The ground-state spin of Cr₇V as a triply bridged double cubane

Sites 1…7 are Cr³⁺ (s = 3/2); site 8 is V⁴⁺ (s = 1/2). H = Σ J Sᵢ·Sⱼ over 15 bonds (model values, cm⁻¹):
J = 30 on 5–8, 6–8, 7–8
J = 6 on 2–7, 3–6, 4–5
J = 4 on 1–2, 1–3, 1–4, 2–3, 2–4, 3–4, 5–6, 5–7, 6–7
Without diagonalizing, which total spin from 0 to 11 has the least energy E(S)? M is the total Sᶻ.

Bounds are rounded outwards (lower ones down, upper ones up). Differences and the percentage come from the printed bounds.

Lieb–Mattis fails on the loop 1–2–3–1, with its 3 antiferromagnetic bonds. A best collinear state turns 2, 3, 5, 8 down and frustrates 1–4, 2–3, 5–8, 6–7, for an energy −189 + 2×49.5 = −90 and |M| = 1.

S(A) sums the spins on the sites A, and a ⊗ b → c gives the sizes of two spins and of their sum. In a coupled state Sᵢ acts as gᵢS(A) (projection theorem), with g = 1 at first. Joining A to B adds the energy K times the product S(A)·S(B), where K = Σ J gᵢgⱼ over the bonds between them:
  Align S(3,5) to 3: g = 1/2.
  Align S(4,6) to 3: g = 1/2.
  S(3,5) with S(4,6), 3 ⊗ 3 → 0: product (0 − 12 − 12)/2 = −12, K = 2×4×(1/2)×(1/2) + 2×6×(1/2)×(1/2) = 5, energy −60.
  S₇ with S₈, 3/2 ⊗ 1/2 → 1: product (2 − 3.75 − 0.75)/2 = −1.25, K = 30, energy −37.5; g scales by (3.75 − 1.25)/2 = 5/4 and −1/4.
  S₁ with S(7,8), 3/2 ⊗ 1 → 5/2: product (8.75 − 3.75 − 2)/2 = 1.5, K = 0, energy 0; g scales by (3.75 + 1.5)/8.75 = 3/5 and 2/5.
  S(1,7,8) with S₂, 5/2 ⊗ 3/2 → 1: product (2 − 8.75 − 3.75)/2 = −5.25, K = 4×(3/5) + 6×(1/2) = 5.4, energy −28.35.
So min E ≤ −60 − 37.5 − 28.35 = −125.85, with S = 1 carried by S(1,2,7,8). A matrix-product state certifies E(1) ≤ −136.79. Any sector with a lower bound above that is out.

Split H − 22.8M into solvable pieces, whose minima add up to a lower bound. M′ is a piece's own M:
  3.6 S₂·S₇ − 7.2M′ is least at 3/2 ⊗ 3/2 → 1: 3.6×(−2.75) − 7.2×1 = −17.1; likewise S₃·S₆ and S₄·S₅
  2.4 S₅·S(4,8) − 3.6M′ is least at 3/2 ⊗ 2 → 1/2: 2.4×(−4.5) − 3.6×(1/2) = −12.6; likewise S₆·S(3,8) and S₇·S(2,8)
  23.6 S₈·S(5,6,7) is least at 1/2 ⊗ 9/2 → 4: 23.6×(−2.75) = −64.9
  2 S(1,2,3,4)² − 12M′ is least at spin 2: 2×6 − 12×2 = −12
  2 S(5,6,7,8)² − 12M′ is least at spin 2: 2×6 − 12×2 = −12
Bonds in several pieces get their full J: 3.6 + 2.4 = 6 on 2–7; 23.6 + 4 + 2.4 = 30 on 5–8 (and bonds equivalent by symmetry). The pieces' fields total 12 on 1; 12 + 7.2 + 3.6 = 22.8 on 2…7; 12 + 3×3.6 = 22.8 on 8. The field missing on single spins costs at most 10.8×(3/2) = 16.2. Subtract the squares' s(s+1) terms, 54. The sum is −3×17.1 − 3×12.6 − 64.9 − 12 − 12 − 16.2 − 54 = −248.2, so at M = S, E(S) ≥ −248.2 + 22.8S. That reaches −136.79 at S ≈ 4.89, and excludes S ≥ 5.

A moment bound minimizes ⟨H⟩ requiring only ⟨O†O⟩ ≥ 0 for spin polynomials O of a given degree (at degree 3, scalars and vectors on connected sites), and that S² acts as S(S+1) in the moments used. Optimality adds two facts about a sector's lowest state: ⟨[H, Sᵢ·Sⱼ×Sₖ]⟩ = 0, and ⟨[O, [H, O]]⟩ ≥ 0 for O = Σ c Sᵢ·Sⱼ. Certified bounds on E(S) (costs are for S = 1), with a dash where one wasn't run:
S | multiplets | degree 1 (9 moments, <0.1 s) ≥ | degree 2 (91, <0.1 s) ≥ | + optimality (91, 0.2 s) ≥ | + degree 3 (495, 1 s) ≥ | trial ≤
0 | 210 | −170.32 | −134.65 | −133.52 | −131.31 | −130.21
1 | 574 | −186.37 | −140.44 | −139.37 | −137.18 | −136.79
2 | 790 | −190.37 | −138.80 | −138.09 | −135.49 | −134.49
3 | 826 | −188.43 | −132.21 | – | – | –
4 | 715 | −181.21 | −121.19 | – | – | –
The spins not listed are already excluded.

Degree 1 removes none; degree 2 removes S = 0, 3 and 4; optimality removes none; degree 3 removes S = 2. E(1) is enclosed to 0.39 cm⁻¹ (0.29% of 136.79). So the ground state has S = 1, as the collinear state suggests. The lowest level of another spin lies between −135.49 + 136.79 = 1.3 and −134.49 + 137.18 = 2.69 cm⁻¹ higher.

Uncertified mean ⟨Sᶻᵢ⟩ at M = S = 1 in the last relaxation (trial state in brackets): 1.05 (1.06) on {1}, −0.42 (−0.42) on {2,3,4}, 0.47 (0.47) on {5,6,7}, −0.21 (−0.20) on {8}. Over all sites they add up to M, apart from rounding.